Lowest level of a polyomino of 14 squares with free and repulsive walls

· · · A B ·
· C · D E F
· G H I J K
L M N · · ·

In the union of these 14 unit squares, a particle has the energy ∫|∇ψ|² + ∮αψ², so that ∂ψ/∂n + αψ = 0 on the boundary. Here α = 0.5 along the top of L and the top of F; and α = 0 (free, or Neumann) on every other wall. Bound the lowest eigenvalue λ, in the continuum. Also bound s = ∫ψ² over the walls with α = 0.5, for the normalized ground state.

Bounds are rounded outwards (lower ones down, upper ones up). Gaps and the bounds on s come from the printed numbers.

A constant ψ gives λ ≤ (0.5×2)/14 = 1/14. Along a straight run of squares, the energy per unit probability is at least the lowest level of an interval with the same length and end coefficients.

direction | runs | length | α at the ends | level ≥
along x | AB | 2 | 0, 0 | 0
along x | C | 1 | 0, 0 | 0
along x | DEF, LMN | 3 | 0, 0 | 0
along x | GHIJK | 5 | 0, 0 | 0
along y | ADI, BEJ, CGM | 3 | 0, 0 | 0
along y | FK | 2 | 0, 0.5 | 0.1850
along y | HN | 2 | 0, 0 | 0
along y | L | 1 | 0, 0.5 | 0.4267

No square's two runs are cheaper than A's, so slicing gives only λ ≥ 0.

From above, try a piecewise bilinear ψ with these corner values:

 ·  ·  · 18 17 17  ·
 · 17 17 18 18 15 12
 · 17 17 18 18 17 16
10 14 17 17 18 17 17
13 14 16 17  ·  ·  ·

Summed over A to N, ∫|∇ψ|² = (4 + 24 + 0 + 0 + 34 + 82 + 36 + 4 + 4 + 6 + 4 + 60 + 40 + 4)/6 = 151/3 and ∫ψ² = (11344 + 10110 + 10404 + 11664 + 10420 + 8140 + 9522 + 10714 + 11344 + 11028 + 10102 + 5880 + 8392 + 10102)/36 = 69583/18. The integral of ψ² is 985/3 where α = 0.5. So λ ≤ 3861/69583 ≤ 0.05549.

Hersch's method gives each shared edge its own number p, and adds p∫ψ² over that edge to the energy on one side and −p∫ψ² on the other, which changes nothing in total. Each square then separates into intervals with these Robin coefficients at their ends (α at walls), and λ is at least the lowest square's level. The table gives each interval's two coefficients and its ground state, with rounded constants and coordinates measured within the square, and adds up the exact levels, each rounded down.

square | x ends: ground state | y ends: ground state | level ≥
A | (0, 0.035): cos(0.186x) | (0.013, 0): cos(0.114(1−y)) | 0.0345 + 0.0129 = 0.0474
B | (−0.035, 0): cosh(0.188(1−x)) | (0.086, 0): cos(0.289(1−y)) | −0.0355 + 0.0835 = 0.0480
C | (0, 0): 1 | (0.048, 0): cos(0.217(1−y)) | 0.0472
D | (0, 0.039): cos(0.196x) | (0.023, −0.013): cos(0.0983y − 0.23) | 0.0384 + 0.0096 = 0.0480
E | (−0.039, 0.237): cos(0.421x + 0.092) | (−0.041, −0.086): cosh(0.359y − 0.11) | 0.1769 − 0.1289 = 0.0480
F | (−0.237, 0): cosh(0.507(1−x)) | (−0.103, 0.5): cos(0.552y + 0.18) | −0.2570 + 0.3043 = 0.0473
G | (0, −0.038): cosh(0.196x) | (0.144, −0.048): cos(0.294y − 0.46) | −0.0385 + 0.0863 = 0.0478
H | (0.038, −0.029): cos(0.0887x − 0.40) | (0.04, 0): cos(0.199(1−y)) | 0.0078 + 0.0394 = 0.0472
I | (0.029, 0.042): cos(0.266x − 0.11) | (0, −0.023): cosh(0.152y) | 0.0705 − 0.0232 = 0.0473
J | (−0.042, 0.051): cos(0.0827x + 0.47) | (0, 0.041): cos(0.201y) | 0.0068 + 0.0404 = 0.0472
K | (−0.051, 0): cosh(0.228(1−x)) | (0, 0.103): cos(0.316y) | −0.0519 + 0.0995 = 0.0476
L | (0, −0.337): cosh(0.615x) | (0, 0.5): cos(0.653y) | −0.3785 + 0.4267 = 0.0482
M | (0.337, −0.091): cos(0.446x − 0.65) | (0, −0.144): cosh(0.389y) | 0.1988 − 0.1512 = 0.0476
N | (0.091, 0): cos(0.297(1−x)) | (0, −0.04): cosh(0.201y) | 0.0883 − 0.0406 = 0.0477

Hence λ ≥ 0.0472, set by C, H and J. Subdividing tightens this. Each row below uses the optimal p on its grid for the lower bound, and Rayleigh–Ritz with piecewise biquadratic functions for the upper one. Graded parts grow as 1:3:5:… from both ends.

parts per side | numbers p | functions | lower | upper | gap/upper | time
1 | 17 | 79 | 0.0476 | 0.0512 | 7.0% | 6 ms
2 equal | 90 | 269 | 0.0491 | 0.0508 | 3.3% | 10 ms
4 graded | 404 | 985 | 0.05003 | 0.05047 | 0.87% | 30 ms
8 graded | 1704 | 3761 | 0.05031 | 0.05043 | 0.24% | 0.1 s
16 graded | 6992 | 14689 | 0.050390 | 0.050420 | 0.060% | 0.6 s

If α = 0.5 is changed to β, the old ground state shows that the new level is at most 0.050420 + (β − 0.5)s.

β | lower | upper | hence
0.25 | 0.029524 | 0.029542 | s ≤ 0.0836
0.45 | 0.046702 | 0.046747 | s ≤ 0.0744
0.55 | 0.053829 | 0.053889 | s ≥ 0.0681
0.75 | 0.065917 | 0.066011 | s ≥ 0.0619

The best biquadratic trial state has s = 0.0714, with 57.7% along the top of F and 42.3% along the top of L.